# A lower bound on the energy of every unrestricted Hartree–Fock determinant with a given spin projection: 4 electrons in 4 orbitals of formaldonitrone

Formaldonitrone (CH₃NO, SMILES C=[NH+][O-]). Bond lengths in Å: C–N 1.29; N–O 1.24. We keep 4 electrons in 4 localized RHF/def2-SVP orbitals, and freeze the other 20. Filled in the mean field: 1 = σ(N–O), 2 = π(C–N). Empty: 3 = σ*(N–O), 4 = π*(C–N–O).

H = Σ h_pq E_pq + ½ Σ (pq|rs) (E_pq E_rs − δ_qr E_ps), where E_pq = a†_p↑ a_q↑ + a†_p↓ a_q↓. It is defined by these rounded integrals, in units of 5 millihartree, with h_pq = h_qp and (pq|rs) = (qp|rs) = (rs|pq). Any others are zero.
h11 = −583, h22 = −381, h33 = −300, h44 = −314, h13 = −32, h24 = 64
(11|11) = 178, (11|22) = 89, (11|33) = 159, (11|44) = 95, (22|22) = 102, (22|33) = 85, (22|44) = 96, (33|33) = 157, (33|44) = 94, (44|44) = 99
(12|12) = 4, (13|13) = 40, (14|14) = 4, (23|23) = 3, (24|24) = 28, (34|34) = 5
(11|13) = −2, (11|24) = −29, (22|13) = 18, (22|24) = −10, (33|13) = −9, (33|24) = −27, (44|13) = 11, (44|24) = −7
(12|14) = −3, (12|23) = 3, (12|34) = −4, (13|24) = −10, (14|23) = −3, (14|34) = 3, (23|34) = −3

Proved bounds are rounded outwards, and the gaps between them come from the printed numbers. Means, estimates and other approximate numbers below are rounded one at a time, so a list of them can miss its exact total in the last digit, and one that shows as zero may just be small.

Let E be the lowest energy of any single determinant with two up and two down electrons, whose orbitals are real combinations of these and may differ between the spins. A self-consistent field calculation finds only a stationary point. The aim is to prove how far below it the global minimum can be.

## The energy as a quadratic polynomial

A determinant is described by a density matrix γ for each spin, which is symmetric, has γ² = γ, and has the number of electrons as its trace. The mean-field determinant |2200⟩ has the energy −1300. If δ↑ and δ↓ are the changes in γ from it, and δ is their sum, the energy changes by exactly
Σ_σ tr F_σ δ_σ + ½ Σ (pq|rs) δ_pq δ_rs − ½ Σ_σ Σ (pr|qs) δ_σpq δ_σrs.
Its Fock matrix F_σpq = h_pq + Σ (pq|rs)(γ↑ + γ↓)_rs − Σ (pr|qs) γ_σrs is
for both spins: F11 = −231, F22 = −105, F33 = 145, F44 = 36, F13 = −1, F24 = −1
The exchange term makes this polynomial non-convex. But we may add Σ_σ tr Λ_σ (γ_σ² − γ_σ) for any symmetric matrices Λ, as that is zero for every determinant. It adds tr Λ δ² to the quadratic part. If that makes it positive definite, completing the square gives a lower bound. We settle for the first such bound that comes within 2 millihartree of our upper bound, if one does.

## The natural multipliers

To cancel the linear terms among the filled orbitals and among the empty ones, take Λ = γ (μ − F) γ + (1 − γ)(F − μ)(1 − γ), where μ is free because the trace of δ_σ is zero. That leaves only the elements of F between filled and empty orbitals, which vanish at a stationary point. Choose μ to make the quadratic part as positive as possible:
for both spins, μ = −18: Λ11 = 213, Λ22 = 87, Λ33 = 163, Λ44 = 54

Two kinds of change are most likely to make the quadratic part negative, because they move the two spins oppositely and so cost no Coulomb energy. Let Δ = F_aa − F_ii, averaged over the spins that move. Rotating a filled orbital i towards an empty one a, with δ↑_ia = −δ↓_ia = x, gives 2x² (Δ − (ii|aa) − (ia|ia)). Moving occupation, with δ↑_aa = −δ↑_ii = −δ↓_aa = δ↓_ii = x, gives 2x² (Δ − ½ (ii|ii) − ½ (aa|aa) + (ia|ia)).

| i → a | Δ | bracket for rotating | bracket for moving occupation |
| --- | --- | --- | --- |
| 1 → 3 | 376 | 177 | 248.5 |
| 1 → 4 | 267 | 168 | 132.5 |
| 2 → 3 | 250 | 162 | 123.5 |
| 2 → 4 | 141 | 17 | 68.5 |

An exact Cholesky factorization shows that the quadratic part is positive definite on traceless δ↑ and δ↓. Its lowest eigenvalue, for tr δ↑² + tr δ↓² = 1, is about 7.9. Completing the square on the linear terms that remain puts the polynomial's minimum at most 0.04 below −1300, so E ≥ −1300.04.

Going downhill numerically from 40 random starts gets only about 0.025 below the mean field, so we keep the mean-field determinant.

## What correlation adds

Let E′ be the lowest energy of any state of 4 electrons.

H is small enough to diagonalize numerically, so we use the ground state and its energy to choose a short trial state, allowing up to six configurations and 20 determinants in all. For an upper bound, mix these configurations, where |2200⟩ means a†_1↑ a†_1↓ a†_2↑ a†_2↓ acting on the vacuum, and so on:
φ1 = |2200⟩
φ2 = |2002⟩
φ3 = |0220⟩
The determinant |2200⟩ has the energy −2·583 − 2·381 + 178 + 102 + 4·89 − 2·4 = −1300. By the Slater–Condon rules, the lower triangle of ⟨φi|H + 1300|φj⟩ is
φ1: 0
φ2: 28, 155
φ3: 40, 0, 531
Take ψ′ = 50 φ1 − 9 φ2 − 4 φ3. Then ⟨ψ′|H + 1300|ψ′⟩ = −20149 and ⟨ψ′|ψ′⟩ = 2597, so E′ ≤ −1300 − 20149/2597 ≤ −1307.75.

So no such determinant comes within 7.71 of the true energy.

## Result

So −1300.04 ≤ E ≤ −1300.00 is proved for this Hamiltonian. No such determinant is more than 0.04 below the mean-field one.

# The same method for one C–N π bond and one N–O σ bond of formaldonitrone with its N–O bond stretched to 1.65 Å

Formaldonitrone (CH₃NO, SMILES C=[NH+][O-]), with its N–O bond stretched from 1.24 to 1.65 Å. Bond lengths in Å: C–N 1.29. We keep 4 electrons in 4 localized RHF/def2-SVP orbitals, and freeze the other 20. Filled in the mean field: 1 = σ(N–O), 2 = π(C–N). Empty: 3 = σ*(N–O), 4 = π*(C–N).

H = Σ h_pq E_pq + ½ Σ (pq|rs) (E_pq E_rs − δ_qr E_ps), where E_pq = a†_p↑ a_q↑ + a†_p↓ a_q↓. It is defined by these rounded integrals, in units of 5 millihartree, with h_pq = h_qp and (pq|rs) = (qp|rs) = (rs|pq). Any others are zero.
h11 = −465, h22 = −381, h33 = −271, h44 = −301, h13 = −59, h24 = 65
(11|11) = 142, (11|22) = 91, (11|33) = 116, (11|44) = 85, (22|22) = 103, (22|33) = 68, (22|44) = 99, (33|33) = 143, (33|44) = 65, (44|44) = 105
(12|12) = 6, (13|13) = 31, (14|14) = 6, (23|23) = 2, (24|24) = 30, (34|34) = 2
(11|13) = 19, (11|24) = −30, (22|13) = 21, (22|24) = −12, (33|13) = −18, (33|24) = −18, (44|13) = 19, (44|24) = −1
(12|14) = −6, (12|23) = 3, (12|34) = −3, (13|24) = −10, (14|23) = −3, (14|34) = 3, (23|34) = −2

Let E be the lowest energy of any single determinant with two up and two down electrons, whose orbitals are real combinations of these and may differ between the spins.

## The energy as a quadratic polynomial

The mean-field determinant |2200⟩ has the energy −1095.
Its Fock matrix F_σpq = h_pq + Σ (pq|rs)(γ↑ + γ↓)_rs − Σ (pr|qs) γ_σrs is
for both spins: F11 = −147, F22 = −102, F33 = 64, F44 = 31, F13 = −1, F24 = −1

## The natural multipliers

Choose μ to make the quadratic part as positive as possible:
for both spins, μ = −30: Λ11 = 117, Λ22 = 72, Λ33 = 94, Λ44 = 61

| i → a | Δ | bracket for rotating | bracket for moving occupation |
| --- | --- | --- | --- |
| 1 → 3 | 211 | 64 | 99.5 |
| 1 → 4 | 178 | 87 | 60.5 |
| 2 → 3 | 166 | 96 | 45 |
| 2 → 4 | 133 | 4 | 59 |

Here the quadratic part isn't positive. Its lowest eigenvalue, for tr δ↑² + tr δ↓² = 1, is about −0.14. For example, with the nonzero elements
δ↑22 = −3, δ↑33 = 3, δ↑13 = −2, δ↑24 = 10, δ↓22 = 3, δ↓33 = −3, δ↓13 = 2, δ↓24 = −10
it is −62. Either there is a lower determinant, or these multipliers are too weak to show that there isn't.

Going downhill numerically from 40 random starts finds nothing that is even a millihartree lower.

## Using the limits on the occupations

So far nothing says directly that each occupation lies between 0 and 1. The term (pp|pp) δ↑_pp δ↓_pp can then be negative even for a filled or an empty orbital, by taking one spin's occupation outside that range. But γ↑_pp γ↓_pp and (1 − γ↑_pp)(1 − γ↓_pp) are nonnegative, so we may subtract multiples of them, which cancels part of that term. Tuning for the most positive quadratic part, with a penalty on large multiples, and then rounding, subtract
18(1 − γ↑22)(1 − γ↓22) + 15 γ↑33 γ↓33

Use the same rule for Λ. Choose μ to make the quadratic part as positive as possible, and round:
for both spins, μ = −24: Λ11 = 123, Λ22 = 78, Λ33 = 88, Λ44 = 55

An exact Cholesky factorization shows that the quadratic part is positive definite on traceless δ↑ and δ↓. Its lowest eigenvalue, for tr δ↑² + tr δ↓² = 1, is about 0.35. Completing the square on the linear terms that remain puts the polynomial's minimum at most 0.05 below −1095, so E ≥ −1095.05.

## What correlation adds

Let E′ be the lowest energy of any state of 4 electrons.

H is small enough to diagonalize numerically, so we use the ground state and its energy to choose a short trial state, allowing up to six configurations and 20 determinants in all. For an upper bound, mix these configurations, where |2200⟩ means a†_1↑ a†_1↓ a†_2↑ a†_2↓ acting on the vacuum, and so on:
φ1 = |2200⟩
φ2 = |2002⟩
φ3 = |0220⟩
φ4 = |↑↑↓↓⟩ + |↑↓↑↓⟩ − 2|↑↓↓↑⟩ − 2|↓↑↑↓⟩ + |↓↑↓↑⟩ + |↓↓↑↑⟩
The determinant |2200⟩ has the energy −2·465 − 2·381 + 142 + 103 + 4·91 − 2·6 = −1095. By the Slater–Condon rules, the lower triangle of ⟨φi|H + 1095|φj⟩ is
φ1: 0
φ2: 30, 138
φ3: 31, 0, 305
φ4: 60, 42, 42, 2730
Take ψ′ = 50 φ1 − 10 φ2 − 5 φ3 − φ4. Then ⟨ψ′|H + 1095|ψ′⟩ = −26085 and ⟨ψ′|ψ′⟩ = 2637, so E′ ≤ −1095 − 26085/2637 ≤ −1104.89.

So no such determinant comes within 9.84 of the true energy.

## Result

So −1095.05 ≤ E ≤ −1095.00 is proved for this Hamiltonian. No such determinant is more than 0.05 below the mean-field one.

# The same method for 4 electrons in 4 orbitals of formaldonitrone with its N–O bond stretched to 2.35 Å

Formaldonitrone (CH₃NO, SMILES C=[NH+][O-]), with its N–O bond stretched from 1.24 to 2.35 Å. It lies in the xy plane. Bond lengths in Å: C–N 1.29. We keep 4 electrons in 4 localized RHF/def2-SVP orbitals, and freeze the other 20. Filled in the mean field: 1 = sp(N), 2 = πz(C–N). Empty: 3 = p(O), 4 = πz*(C–N).

H = Σ h_pq E_pq + ½ Σ (pq|rs) (E_pq E_rs − δ_qr E_ps), where E_pq = a†_p↑ a_q↑ + a†_p↓ a_q↓. It is defined by these rounded integrals, in units of 5 millihartree, with h_pq = h_qp and (pq|rs) = (qp|rs) = (rs|pq). Any others are zero.
h11 = −436, h22 = −373, h33 = −184, h44 = −303, h13 = −43, h24 = 65
(11|11) = 144, (11|22) = 93, (11|33) = 64, (11|44) = 91, (22|22) = 100, (22|33) = 43, (22|44) = 100, (33|33) = 154, (33|44) = 41, (44|44) = 107
(12|12) = 7, (13|13) = 9, (14|14) = 7, (24|24) = 30
(11|13) = 19, (11|24) = −31, (22|13) = 13, (22|24) = −10, (33|13) = −17, (33|24) = −8, (44|13) = 13, (44|24) = −2
(12|14) = −7, (12|23) = 1, (12|34) = −1, (13|24) = −6, (14|23) = −1, (14|34) = 2

Let E be the lowest energy of any single determinant with two up and two down electrons, whose orbitals are real combinations of these and may differ between the spins.

## The energy as a quadratic polynomial

The mean-field determinant |2200⟩ has the energy −1016.
Its Fock matrix F_σpq = h_pq + Σ (pq|rs)(γ↑ + γ↓)_rs − Σ (pr|qs) γ_σrs is
for both spins: F11 = −113, F22 = −94, F33 = 21, F44 = 42, F13 = 1

## The natural multipliers

Choose μ to make the quadratic part as positive as possible:
for both spins, μ = −53: Λ11 = 60, Λ22 = 41, Λ33 = 74, Λ44 = 95

| i → a | Δ | bracket for rotating | bracket for moving occupation |
| --- | --- | --- | --- |
| 1 → 3 | 134 | 61 | −6 |
| 1 → 4 | 155 | 57 | 36.5 |
| 2 → 3 | 115 | 72 | −12 |
| 2 → 4 | 136 | 6 | 62.5 |

Here the quadratic part isn't positive. Its lowest eigenvalue, for tr δ↑² + tr δ↓² = 1, is about −12. For example, with the nonzero elements
δ↑12 = 1, δ↑14 = −1, δ↓12 = −1, δ↓14 = 1
it is −36. Either there is a lower determinant, or these multipliers are too weak to show that there isn't.

Going downhill numerically from 40 random starts finds nothing that is even a millihartree lower.

## Using the limits on the occupations

Tuning for the most positive quadratic part, with a penalty on large multiples, and then rounding, subtract
(1 − γ↑11)(1 − γ↓11) + 140 γ↑33 γ↓33

Use the same rule for Λ. Choose μ to make the quadratic part as positive as possible, and round:
for both spins, μ = −33: Λ11 = 80, Λ22 = 61, Λ33 = 54, Λ44 = 75

An exact Cholesky factorization shows that the quadratic part is positive definite on traceless δ↑ and δ↓. Its lowest eigenvalue, for tr δ↑² + tr δ↓² = 1, is about 1.6. Completing the square on the linear terms that remain puts the polynomial's minimum at most 0.03 below −1016, so E ≥ −1016.03.

## What correlation adds

Let E′ be the lowest energy of any state of 4 electrons.

H is small enough to diagonalize numerically, so we use the ground state and its energy to choose a short trial state, allowing up to six configurations and 20 determinants in all. For an upper bound, mix these configurations, where |2200⟩ means a†_1↑ a†_1↓ a†_2↑ a†_2↓ acting on the vacuum, and so on:
φ1 = |2200⟩
φ2 = |2002⟩
φ3 = |↑↑↓↓⟩ + |↑↓↑↓⟩ − 2|↑↓↓↑⟩ − 2|↓↑↑↓⟩ + |↓↑↓↑⟩ + |↓↓↑↑⟩
The determinant |2200⟩ has the energy −2·436 − 2·373 + 144 + 100 + 4·93 − 2·7 = −1016. By the Slater–Condon rules, the lower triangle of ⟨φi|H + 1016|φj⟩ is
φ1: 0
φ2: 30, 139
φ3: 36, 30, 2016
Take ψ′ = 50 φ1 − 10 φ2 − φ3. Then ⟨ψ′|H + 1016|ψ′⟩ = −17084 and ⟨ψ′|ψ′⟩ = 2612, so E′ ≤ −1016 − 17084/2612 ≤ −1022.54.

So no such determinant comes within 6.51 of the true energy.

## Result

So −1016.03 ≤ E ≤ −1016.00 is proved for this Hamiltonian. No such determinant is more than 0.03 below the mean-field one.